Effective mass along ∇x from the ground state's density, in a rhombohedral lattice with space group R3̄c

In the infinite continuum, H = −∇² + (∇²√ρ)/√ρ has ground state √ρ, where

ρ = 1 − 0.3 C₁ − 0.2 C₂
C₁ = cos(x − 2z) + cos(y + 2z) + cos(x − y + 2z)
C₂ = cos(3x − 2y − z) − cos(3x − y + z) − cos(2x − 3y − z) + cos(2x + y + z) + cos(x − 3y + z) − cos(x + 2y − z)

The coordinates are the phases of the reciprocal basis vectors, in which ∇² = ∂x² + ∂x∂y + ∂y² + 0.75∂z². For small k along ∇x the lowest band is φ|k|². Bound φ = m/m*, which is also a mean-field condensate's superfluid fraction at this density.

Bounds and percentage ranges are rounded outwards (lower limits down, upper ones up). Percentages come from the printed numbers.

For periodic u, the state √ρ exp(iκ(x + u)) has energy κ²J, where J = ⟨ρ|∇(x + u)|²⟩ is a mean over the cell. The best u is exact to order κ², so φ = min J. Subdividing the cell proves 0.09 ≤ ρ ≤ 2.34, so φ ≥ 0.09. By Cauchy–Schwarz, any conserved current also gives a lower bound. A uniform one gives φ ≥ 1/⟨1/ρ⟩ ≥ 0.70. At fixed x, ρ averages to 1, so no u(x) improves on φ ≤ 1.

Any u has a residual r = ∇·ρ∇(x + u), and correcting it would lower J by exactly ⟨r (−∇·ρ∇)⁻¹ r⟩. Replacing ρ there by its extremes puts the minimum between J − R/0.09 and J − R/2.34, where R = ⟨r (−∇²)⁻¹ r⟩. These 30 waves are needed, with −∇²f = tf:

wave | t | mean square
f₁ = sin(x − 2z) | 4 | 1/2
f₂ = sin(y + 2z) + sin(x − y + 2z) | 4 | 1
f₃ = sin(3x − y + z) − sin(2x + y + z) | 7.75 | 1
f₄ = sin(3x − 2y − z) − sin(x + 2y − z) | 7.75 | 1
f₅ = sin(2x − 3y − z) + sin(x − 3y + z) | 7.75 | 1
f₆ = sin(2x − y) + sin(x + y) | 3 | 1
f₇ = sin(2y + z) − sin(2x − 2y + z) | 4.75 | 1
f₈ = sin(2x − y + 3z) − sin(x + y + 3z) | 9.75 | 1
f₉ = sin(2x − y − 3z) − sin(x + y − 3z) | 9.75 | 1
f₁₀ = sin(3x − y − 2z) + sin(2x + y − 2z) | 10 | 1
f₁₁ = sin(3x − 2y + 2z) + sin(x + 2y + 2z) | 10 | 1
f₁₂ = sin(2x − 3y + 2z) − sin(x − 3y − 2z) | 10 | 1
f₁₃ = sin(4x − 2y) + sin(2x + 2y) | 12 | 1
f₁₄ = sin(y − 4z) + sin(x − y − 4z) | 13 | 1
f₁₅ = sin(4x − y − z) − sin(3x + y − z) | 13.75 | 1
f₁₆ = sin(4x − 3y + z) − sin(x + 3y + z) | 13.75 | 1
f₁₇ = sin(3y − 3z) − sin(3x − 3y − 3z) | 15.75 | 1
f₁₈ = sin(2x − 4z) | 16 | 1/2
f₁₉ = sin(4x − 2y + 3z) − sin(2x + 2y + 3z) | 18.75 | 1
f₂₀ = sin(4x − 2y − 3z) − sin(2x + 2y − 3z) | 18.75 | 1
f₂₁ = sin(4x − 2z) | 19 | 1/2
f₂₂ = sin(4y + 2z) + sin(4x − 4y + 2z) | 19 | 1
f₂₃ = sin(5x − y) + sin(4x + y) | 21 | 1
f₂₄ = sin(5x − 4y) + sin(x + 4y) | 21 | 1
f₂₅ = sin(4x − 5y) − sin(x − 5y) | 21 | 1
f₂₆ = sin(6x − 3y) + sin(3x + 3y) | 27 | 1
f₂₇ = sin(5x + 2z) | 28 | 1/2
f₂₈ = sin(5y − 2z) + sin(5x − 5y − 2z) | 28 | 1
f₂₉ = sin(6x − 2y + 2z) + sin(4x + 2y + 2z) | 31 | 1
f₃₀ = sin(6x − 4y − 2z) + sin(2x + 4y − 2z) | 31 | 1

∇x·∇C₁ = −f₁ − 0.5 f₂ and ∇x·∇C₂ = 2.5 f₃ − 2 f₄ + 0.5 f₅. So u = 0 has r = 0.3 f₁ + 0.15 f₂ − 0.5 f₃ + 0.4 f₄ − 0.1 f₅ and R = 0.3²×(1/2)/4 + 0.15²×1/4 + 0.5²×1/7.75 + 0.4²×1/7.75 + 0.1²×1/7.75 ≈ 0.07107, giving 0.210 ≤ φ ≤ 0.970, which gains nothing from below. Next vary u in f₁, f₃ and f₄.

−∇·(C₁∇f₁) = (3/4) f₆ + (13/4) f₁₄ + 4 f₁₈
−∇·(C₂∇f₁) = f₅ + (1/4) f₇ + (3/2) f₈ − (5/2) f₁₅ + 3 f₁₇ + (15/4) f₂₀
−∇·(C₁∇f₃) = (23/8) f₄ + (27/8) f₈ + (35/8) f₁₅ + (45/8) f₁₉
−∇·(C₂∇f₃) = f₂ − (5/2) f₁₁ − (5/2) f₁₂ + 3 f₁₃ + (19/4) f₂₂ − (21/4) f₂₃ − (21/4) f₂₄ + (27/4) f₂₆ + 14 f₂₇ − (31/4) f₂₉
−∇·(C₁∇f₄) = (23/8) f₃ − (17/8) f₇ + (27/8) f₉ + (35/8) f₁₆ − (39/8) f₁₇ + (45/8) f₂₀
−∇·(C₂∇f₄) = f₂ − (3/4) f₆ + (5/2) f₁₀ − (5/2) f₁₂ − (19/2) f₂₁ + (21/4) f₂₃ + (21/4) f₂₅ − (27/4) f₂₆ − 7 f₂₈ + (31/4) f₃₀

With coefficients c₁, c₃ and c₄, J = 1 − 0.3 c₁ + c₃ − 0.8 c₄ + 2 c₁² + 7.75 c₃² − 1.725 c₃c₄ + 7.75 c₄². Near its minimum, u = 0.075 f₁ − 0.06 f₃ + 0.045 f₄ has J ≈ 0.941 and
r = 0.147 f₂ + 0.0038125 f₃ − 0.0005 f₄ − 0.085 f₅ + 0.010125 f₆ − 0.0249375 f₇ − 0.03825 f₈ + 0.0455625 f₉ + 0.0225 f₁₀ + 0.03 f₁₁ + 0.0075 f₁₂ − 0.036 f₁₃ + 0.073125 f₁₄ − 0.11625 f₁₅ + 0.0590625 f₁₆ − 0.0208125 f₁₇ + 0.09 f₁₈ − 0.10125 f₁₉ + 0.1321875 f₂₀ − 0.0855 f₂₁ − 0.057 f₂₂ + 0.11025 f₂₃ + 0.063 f₂₄ + 0.04725 f₂₅ − 0.14175 f₂₆ − 0.168 f₂₇ − 0.063 f₂₈ + 0.093 f₂₉ + 0.06975 f₃₀.
Then R ≈ 0.01359 (its largest parts being 40% from f₂, 7.2% from f₁₅ and 6.9% from f₅), so 0.79 ≤ φ ≤ 0.94. The best u has the symmetry of ∇x·∇ρ, and all such waves up to a cutoff give:

symmetrized waves in u | J ≤ | φ ≥ | φ ≤ | width/(1 − φ) | time
10 with t ≤ 7.75 | 0.935 | 0.849 | 0.932 | 111% | 0.9 ms
24 with t ≤ 13.75 | 0.932 | 0.872 | 0.930 | 78% | 1 ms
54 with t ≤ 25 | 0.929 | 0.898 | 0.928 | 40% | 1 ms
122 with t ≤ 40 | 0.9262 | 0.9209 | 0.9260 | 6.9% | 3 ms
276 with t ≤ 69.75 | 0.9257 | 0.9245 | 0.9257 | 1.6% | 5 ms
429 with t ≤ 94 | 0.92557 | 0.92517 | 0.92556 | 0.52% | 10 ms

So 1.08042 ≤ m*/m ≤ 1.08089. The table's percentages take 1 − φ as 0.07444. Second order in ρ − 1 gives 1 − 0.07107, which is provably too high, by 4.5% to 5.1% of 1 − φ. Along ∇z, φ lies in [0.8705, 0.8706], so that direction is heavier.

Changing the modulation gives:

ρ | second order | certified φ
1 − 0.15 C₁ − 0.1 C₂ | 0.9822 | [0.9824, 0.9825]
1 + 0.15 C₁ + 0.1 C₂ | 0.9822 | [0.9806, 0.9807]
1 − 0.2 C₂ | 0.9458 | [0.9400, 0.9404]
1 − 0.3 C₁ | 0.9831 | [0.9819, 0.9820]